Bounds on the charge gap of a seven-site cluster with 11 bonds in the extended Hubbard model

The seven sites have one orbital each, and the 11 bonds are 1–2–3–4–5, 1–4, 2–4, 2–5, 2–6, 2–7, 4–6 and 4–7. The Hamiltonian is H = −t Σ hᵢⱼ + U Σ nᵢ↑nᵢ↓ + V Σ (nᵢ − 1)(nⱼ − 1), where hᵢⱼ = Σσ (c†ᵢσ cⱼσ + h.c.) hops along a bond. Here t = −1, U = 3 and V = 1 on the bonds, so energies are in units of |t|.

E(N) is the lowest energy of this finite lattice model with N electrons and any spin. We bound Δ = E(8) + E(6) − 2E(7).

Bounds are rounded outwards (lower ones down, upper ones up, after a tiny safety margin that can shift even round values). Differences and percentages come from the printed numbers.

The one-electron levels are −2.7016, −1, 0 (four times) and 3.7016, so seven free electrons leave an open shell, with three in the four orbitals at 0. The interaction alone is least for occupations such as 1111110, 1111111 and 2111111, with 6, 7 and 8 electrons.

energy | N = 6 | N = 7 | N = 8 | second difference
free electrons | −7.4032 | −7.4032 | −7.4032 | 0.0000
least interaction energy | 0 | 0 | 3 | 3
best determinant found (upper bounds) | −5.756 | −4.777 | −3.251 | 0.547
Lanczos vector (upper bounds) | −5.942 | −4.896 | −3.331 | 0.519

The Lanczos vectors have spins 0, 1/2 and 2. To prove Δ > 0, lower bounds on E(6) and E(8) must add up to more than 2×(−4.896) = −9.792. For each N we minimize ⟨H⟩ over moments for which ⟨A†B⟩ is a positive semidefinite matrix and ⟨A†(Σnᵢ − N)⟩ = 0, averaging over the 240 permutations of the sites that preserve H, and verify the dual solution in interval arithmetic. For N = 7 every multiplet has a member with total Sᶻ = ½, so that is fixed too. Rung 0 draws A and B from 1, cᵢσ, nᵢ, nᵢ↑nᵢ↓, cᵢ↑cᵢ↓ and the spins Sᵢ, and each later rung adds a family, all together with adjoints, spin-rotated images and i ↔ j.

rung | added | most moments | seconds | E(6) ≥ | E(7) ≥ | E(8) ≥ | Δ ≥ | Δ ≤
0 | – | 39 | 0.2 | −7.001 | −6.634 | −4.797 | −2.006 | 3.995
1 | nᵢ↓cᵢ↑ on the 7 sites | 53 | 0.1 | −6.800 | −6.091 | −4.396 | −1.404 | 2.909
2 | c†c and cc on all 21 pairs (the D, Q and G conditions) | 106 | 0.4 | −5.969 | −5.060 | −3.393 | 0.430 | 0.847
3 | Sᶻᵢcⱼ↑ + S⁻ᵢcⱼ↓ on the 11 bonds | 133 | 0.6 | −5.963 | −5.049 | −3.341 | 0.488 | 0.825
4 | nᵢcⱼ↑ on the 11 bonds | 167 | 0.7 | −5.954 | −5.024 | −3.337 | 0.501 | 0.775
5 | c†ⱼ↓cᵢ↑cᵢ↓ on the 11 bonds | 205 | 1.0 | −5.948 | −5.012 | −3.335 | 0.509 | 0.751
6 | Sᶻᵢcₖ↑ + S⁻ᵢcₖ↓ on the 10 pairs i, k two bonds apart | 230 | 1.3 | −5.945 | −4.953 | −3.333 | 0.514 | 0.633

Rung 2 is the first to prove Δ > 0. By the last, seven electrons are favoured over both 6 and 8 for every chemical potential between −4.896 + 5.945 = 1.049 and −3.333 + 4.896 = 1.563. The last brackets on the three energies are 0.003, 0.057 and 0.002 wide, which makes that on Δ 0.119 wide, or 23% of the trial states' |Δ|.

Rung 6 gives these bounds when it is told less about the sector.

rung 6 with | E(6) ≥ | E(7) ≥ | E(8) ≥ | Δ ≥ | Δ ≤
no condition on Sᶻ | −5.945 | −4.965 | −3.333 | 0.514 | 0.657
only ⟨Σnᵢ⟩ = N | −6.326 | −5.144 | −3.336 | 0.130 | 1.015

These are some of the last rung's uncertified moments, with the symmetry-averaged trial states' in brackets.

moment | N = 6 | N = 7 | N = 8
⟨n₁⟩ | 0.623 (0.623) | 0.922 (0.854) | 1.044 (1.044)
⟨n₂⟩ | 1.441 (1.442) | 1.194 (1.366) | 1.391 (1.391)
Σ⟨nᵢ↑nᵢ↓⟩ | 1.095 (1.097) | 0.839 (1.019) | 1.387 (1.388)

Around other electron numbers, rung 6 gives:

N | E(N) ≥ | E(N) ≤ | Δ ≥ | trial Δ | Δ ≤
3 | −5.983 | −5.982 | – | – | –
4 | −8.341 | −8.340 | 3.629 | 3.631 | 3.633
5 | −7.068 | −7.067 | −0.152 | −0.148 | −0.146
6 | −5.945 | −5.942 | −0.137 | −0.079 | −0.073
7 | −4.953 | −4.896 | 0.514 | 0.519 | 0.633
8 | −3.333 | −3.331 | 1.804 | 1.863 | 1.867
9 | 0.095 | 0.097 | −1.502 | −1.499 | −1.495
10 | 2.025 | 2.026 | 1.310 | 1.313 | 1.315
11 | 5.267 | 5.268 | – | – | –